The 4sσ level of FO¹⁶⁺ at R = 3 bohr

An electron in ℝ³ has H = −½Δ − 9/r_A − 8/r_B in atomic units, with A and B fixed 3 apart. In ξ = (r_A+r_B)/3 and η = (r_B−r_A)/3, 4sσ has axial angular momentum m = 0, 3 nodes in ξ and no node in η. We enclose the 4sσ eigenvalue E.

Bounds are rounded outwards (lower ones down, upper ones up). Gaps and percentages come from the printed numbers, unless stated otherwise.

At R = 0 the level is the 4s state of charge 17, at −289/32. At large R, 4sσ becomes A's n = 4 parabolic state with n₁ = 3, n₂ = 0, at −81/32.

With E = −(2/9)p², 2r_Ar_B(H−E) splits into
X = −∂(ξ²−1)∂ + p²(ξ²−1) − 51ξ on ξ > 1 and Y = −∂(1−η²)∂ + p²(1−η²) − 3η on |η| < 1.
Let α be X's fourth eigenvalue, and β Y's lowest. Both grow with p, and they cancel at the p of 4sσ. So any p and λ with α ≥ λ ≥ −β prove E ≥ −(2/9)p², and the reverse inequalities prove the reverse.

For a lower bound take p = 4.35 and λ = −4.8, and put ν = 51/2p = 170/29 and x = 8.7(ξ−1). Expand in Laguerre functions, f = e^(−x/2) Σ cₖLₖ(x). X is the diagonal 17.4(k+1/2) − ν(ν−1) − 51, plus D†D with D = x d/dx + x/2 − 141/29. D†D is a sum of squares that link neighbouring k. Dropping the squares that reach k ≥ 5 can only lower X + 4.8. It leaves a diagonal tail ≥ 20.9 and this form, exact in the proof and rounded here:
−66.00c₀² − 48.60c₁² − 31.20c₂² − 13.80c₃² + 3.598c₄² + (4.862c₀ + c₁)² + (3.862c₁ + 2c₂)² + (2.862c₂ + 3c₃)² + (1.862c₃ + 4c₄)².
Gaussian elimination, here and below on the exact form, gives the pivots −42.4 (c₀), −32.1 (c₁), −17.2 (c₂), 2.96 (c₃), 0.878 (c₄). Each negative one counts an eigenvalue under λ, and with 3 negative pivots, α ≥ −4.8.

On series Σ (2l+1)uₗPₗ(η) of Legendre polynomials, Y − 4.8 has the form Σ [(2l+1)(l²+l−7.8)uₗ² + 3(l+1)(uₗ−uₗ₊₁)² + 18.9225(l+1)(l+2)(uₗ−uₗ₊₂)²/(2l+3)]. Dropping the squares that reach l ≥ 6 leaves a tail ≥ 34.2 and this symmetric 6×6 band matrix:
l | diagonal | to l+1 | to l+2 | pivot
0 | 7.815 | −3 | −12.62 | 7.82
1 | 14.31 | −6 | −22.71 | 13.2
2 | 51.05 | −9 | −32.44 | 21.8
3 | 115.2 | −12 | −42.05 | 40.7
4 | 169.2 | −15 | – | 50.9
5 | 301.3 | – | – | 161
With no negative pivot, β ≥ 4.8 and E ≥ −(2/9)(4.35)² ≥ −4.205.

For an upper bound keep every square, but set the coefficients with k ≥ 5 or l ≥ 6 to zero, which can only raise α and β. At p = 4.32, λ = −5 and ν = 425/72, X + 5 gives
−66.30c₀² − 49.02c₁² − 31.74c₂² − 14.46c₃² + 2.820c₄² + (4.903c₀ + c₁)² + (3.903c₁ + 2c₂)² + (2.903c₂ + 3c₃)² + (1.903c₃ + 4c₄)² + (0.9028c₄)²,
with pivots −42.3 (c₀), −32.2 (c₁), −17.4 (c₂), 2.51 (c₃), −3.42 (c₄), so α < −5. Y − 5 gives Σ [(2l+1)(l²+l−8)uₗ² + 3(l+1)(uₗ−uₗ₊₁)² + 18.6624(l+1)(l+2)(uₗ−uₗ₊₂)²/(2l+3)], which is about −9.7 at (u₀, u₁, u₂, u₃, u₄, u₅) = (24, 18, 10, 5, 2, 1). So β < 5 and E < −4.147.

Keeping N Laguerre and L Legendre terms, and tuning p, gives these bounds on E. The spreads are the distances between the two bounds on α, and on β, at the true p.
N | L | α spread | β spread | lower | upper | gap/(−E) | time
0 | 0 | – | – | −6.05 | none | – | 4 ms
5 | 2 | 0.08 | 10 | −4.79 | −3.90 | 21% | 6 ms
5 | 4 | 0.08 | 3 | −4.38 | −4.14 | 5.7% | 6 ms
5 | 6 | 0.08 | 0.1 | −4.190 | −4.174 | 0.38% | 6 ms
6 | 8 | 1×10⁻⁵ | 0.001 | −4.178344 | −4.178245 | 0.0024% | 7 ms
6 | 10 | 1×10⁻⁵ | 5×10⁻⁶ | −4.1782523 | −4.1782508 | 3.6×10⁻⁵% | 6 ms
8 | 12 | 2×10⁻⁹ | 9×10⁻⁹ | −4.17825134073 | −4.17825133982 | 2.2×10⁻⁸% | 6 ms
The first row, with no squares, solves 14p + 25.5/p − 650.25/p² = 54. With long cuts but one whole group of squares omitted, the bound is −5.19 without D†D (24% too low), −4.73 without p²(1−η²) (13% too low) and −4.212 without 3(1−η) (0.81% too low).

Uncertified, the eigenfunctions of X and Y for 4sσ have ⟨ξ⟩ = 1.780, ⟨ξ²⟩ = 3.628, ⟨η⟩ = 0.873 and ⟨η²⟩ = 0.778. So ⟨1/r_A⟩ = (2/3)(1.780 + 0.873)/(3.628 − 0.778) = 0.621, ⟨1/r_B⟩ = (2/3)(1.780 − 0.873)/(3.628 − 0.778) = 0.212. Their unrounded values give ⟨−½Δ⟩ = 3.10 and, by the virial theorem, dE/dR = 0.36.

Changing the number of ξ nodes from 3, cuts that reach a gap of 0.01% before rounding give:
level | ξ, η nodes | p | N | L | E
1sσ | 0, 0 | 14 | 2 | 14 | [−43.170, −43.166]
2sσ | 1, 0 | 7.5 | 3 | 11 | [−12.524, −12.522]
3sσ | 2, 0 | 5.4 | 5 | 9 | [−6.5122, −6.5120]
4sσ | 3, 0 | 4.3 | 6 | 8 | [−4.1784, −4.1782]
5sσ | 4, 0 | 3.7 | 7 | 7 | [−2.9673, −2.9671]
Written as −289/(2(n−δ)²), their midpoints have the quantum defects δ ≈ −0.830, −1.397, −1.711, −1.881 and −1.978.